Exactly solvable pieces for the spin-1/2 Heisenberg model on a modulated body-centred cubic lattice, J = (1, 3/4, 1/4)

Spins 1/2 sit on an infinite body-centred cubic lattice with a periodic pattern of couplings. Its 3D cell has three sites (A1 to A3), and A3(−1,0,0) is A3 shifted by (−1,0,0) cells. Each cell's twelve bonds form three symmetry classes:
class 1, J₁ = 1: A1–A2, A1–A3, A2–A3(−1,0,0) (making chains)
class 2, J₂ = 3/4: A1–A2(0,0,1), A1–A2(0,1,1), A1–A3(0,1,0), A1–A3(0,1,1), A2–A3(−1,1,0), A2–A3(−1,0,−1) (making a connected net)
class 3, J₃ = 1/4: A1–A1(1,0,0), A2–A2(1,0,0), A3–A3(1,0,0) (making chains)
H = Σ J Sᵢ·Sⱼ counts each bond once, with ħ = 1. Bound the ground-state energy per site, e.

Decimal bounds are rounded outwards (lower ones down, upper ones up). Gaps and percentages come from the printed numbers.

Let cₖ be the mean of ⟨S·S⟩ over class k. The classes have 1, 2 and 1 bonds per site, so e = c₁ + (3/2)c₂ + (1/4)c₃. An operator inequality on a small piece, averaged over its symmetry copies, constrains c₁, c₂ and c₃ in any state. Minimizing e under such constraints gives a lower bound. A piece's sites are numbered as listed, and a sum of spins shares its letter with its quantum number.

Single bonds allow −3/4 ≤ c₁, c₂, c₃ ≤ 1/4, so e ≥ −33/16, with the optimum c = (−3/4, −3/4, −3/4).

Stars.
(a) On the four-arm star {A1, A2, A3, A1(1,0,0), A1(−1,0,0)}, K = S₂+S₃+S₄+S₅ and T = S₁+K give S₁·K = (1/2)T(T+1) − (1/2)K(K+1) − 3/8, with minimum −3/2 at (K, T) = (2, 3/2) (next −1 at (1, 1/2), then 0 at (0, 1/2)). Its bonds 1–2, 1–3 (class 1) and 1–4, 1–5 (class 3) give 2c₁ + 2c₃ ≥ −3/2, which the last optimum's −3 violates.
(b) On the six-arm star {A1, A2, A3, A2(0,0,1), A3(0,1,0), A2(0,1,1), A3(0,1,1)}, K = S₂+…+S₇ and T = S₁+K give S₁·K = (1/2)T(T+1) − (1/2)K(K+1) − 3/8, with minimum −2 at (K, T) = (3, 5/2) (next −3/2 at (2, 3/2), then −1 at (1, 1/2)). Its bonds 1–2, 1–3 (class 1) and 1–4, 1–5, 1–6, 1–7 (class 2) give 2c₁ + 4c₂ ≥ −2, which the last optimum's −9/2 violates.
By (a) and (b), e = (1/8)(2c₁ + 2c₃) + (3/8)(2c₁ + 4c₂) ≥ −3/16 − 3/4 = −15/16, now at c = (−1/2, −1/4, −1/4).

Complete multipartite pieces.
(c) On the square {A1, A1(0,1,0), A3(0,1,0), A2(0,1,1)} (opposite corners first), K = S₁+S₂, L = S₃+S₄ and T = K+L give K·L = (1/2)T(T+1) − (1/2)L(L+1) − (1/2)K(K+1), with minimum −2 at (K, L, T) = (1, 1, 0) (next −1 at (1, 1, 1)). Its bonds 2–3 (class 1) and 1–3, 1–4, 2–4 (class 2) give c₁ + 3c₂ ≥ −2, which the last optimum's −5/4 satisfies.
They gain nothing, as c = (−1/2, −1/4, −1/4) still satisfies all 15 inequalities kept for these pieces. The others aren't listed here.

Trial states give upper bounds.
Put A2 and A3 down and A1 up, reversing with each step along the first axis. Then 3 of 3, 6 of 6 and 3 of 3 bonds are antiparallel, so c = (−1/4, −1/4, −1/4) and e ≤ −11/16 = −0.6875.
On each antiparallel bond of class 1 or 2, with i up and j down, now apply exp(−2iθ SˣᵢSʸⱼ), and write s = sin θ, u = cos θ. These gates commute, and a partner of spin S shortens a site's mean spin by u^(2S). Summing 2S over a site's partners gives m = 6. With g = uᵐ⁻¹, a gated bond's ⟨S·S⟩ is multiplied by gᵢgⱼ + s(gᵢ + gⱼ), and any other's by u^(2S) for each partner that its ends don't share:
  c₁ = −(1/4)u¹⁰ − (1/2)su⁵
  c₂ = −(1/4)u¹⁰ − (1/2)su⁵
  c₃ = −(1/4)u¹²
At s = 0.16, c ≈ (−0.29457, −0.29457, −0.21398) and e ≤ −0.7899.

Each row keeps the pieces above it, except in the last column. Gaps run from the exact fractions above to the −0.7899 of the gated state, relative to its magnitude.
pieces added | inequalities kept for these pieces (the strongest for each left side) | e ≥ | gap | e ≥ from these and single bonds
single bonds | 6 | −2.0625 | 161% | −2.0625
stars | 18 | −0.9375 | 19% | −0.9375
complete multipartite pieces | 15 | −0.9375 | 19% | −1.2500
The last column also rests on:
  3c₁ + 2c₂ + c₃ ≥ −5/2, from equal weights on the complete bipartite graph of 2 + 3 sites {A1, A2(1,0,0), A2, A3, A3(0,1,0)}
  c₁ + 4c₂ + c₃ ≥ −5/2, from equal weights on the complete bipartite graph of 2 + 3 sites {A1, A2(1,0,1), A3, A1(1,0,0), A3(0,1,1)}
  for complete multipartite pieces, e = (5/16)(c₁ + 3c₂) + (7/32)(3c₁ + 2c₂ + c₃) + (1/32)(c₁ + 4c₂ + c₃) ≥ −5/8 − 35/64 − 5/64 = −5/4
Of the inequalities kept in all rows together, 28 aren't printed above, as no bound in the table needs them.

So −0.9375 ≤ e ≤ −0.7899. The gated state leaves slack 0.4829 in (a) and 0.2326 in (b). Multiplied by 1/8 and 3/8, that is 41% and 59% of the gap of 0.1476. With e ≤ −0.7899, single bonds and the lettered inequalities force −0.625 ≤ c₂ ≤ −0.026.

Varying J₃ alone also uses:
  2c₁ + 2c₂ ≥ −3/2, from equal weights on the four-arm star {A1, A2, A3, A2(0,0,1), A3(0,1,0)}
  2c₂ + 2c₃ ≥ −3/2, from equal weights on the four-arm star {A1, A1(1,0,0), A1(−1,0,0), A2(0,0,1), A3(0,1,0)}
  2c₁ + 4c₂ + 2c₃ ≥ −5/2, from equal weights on the eight-arm star {A1, A2, A3, A1(1,0,0), A1(−1,0,0), A2(0,0,1), A3(0,1,0), A2(0,1,1), A3(0,1,1)}
The bound is then a broken line:
J₃ | optimal c | e ≥
0 to 1 | (−1/2, −1/4, −1/4) | −7/8 − (1/4)J₃
1 to 2 | (−1/4, −1/4, −1/2) | −5/8 − (1/2)J₃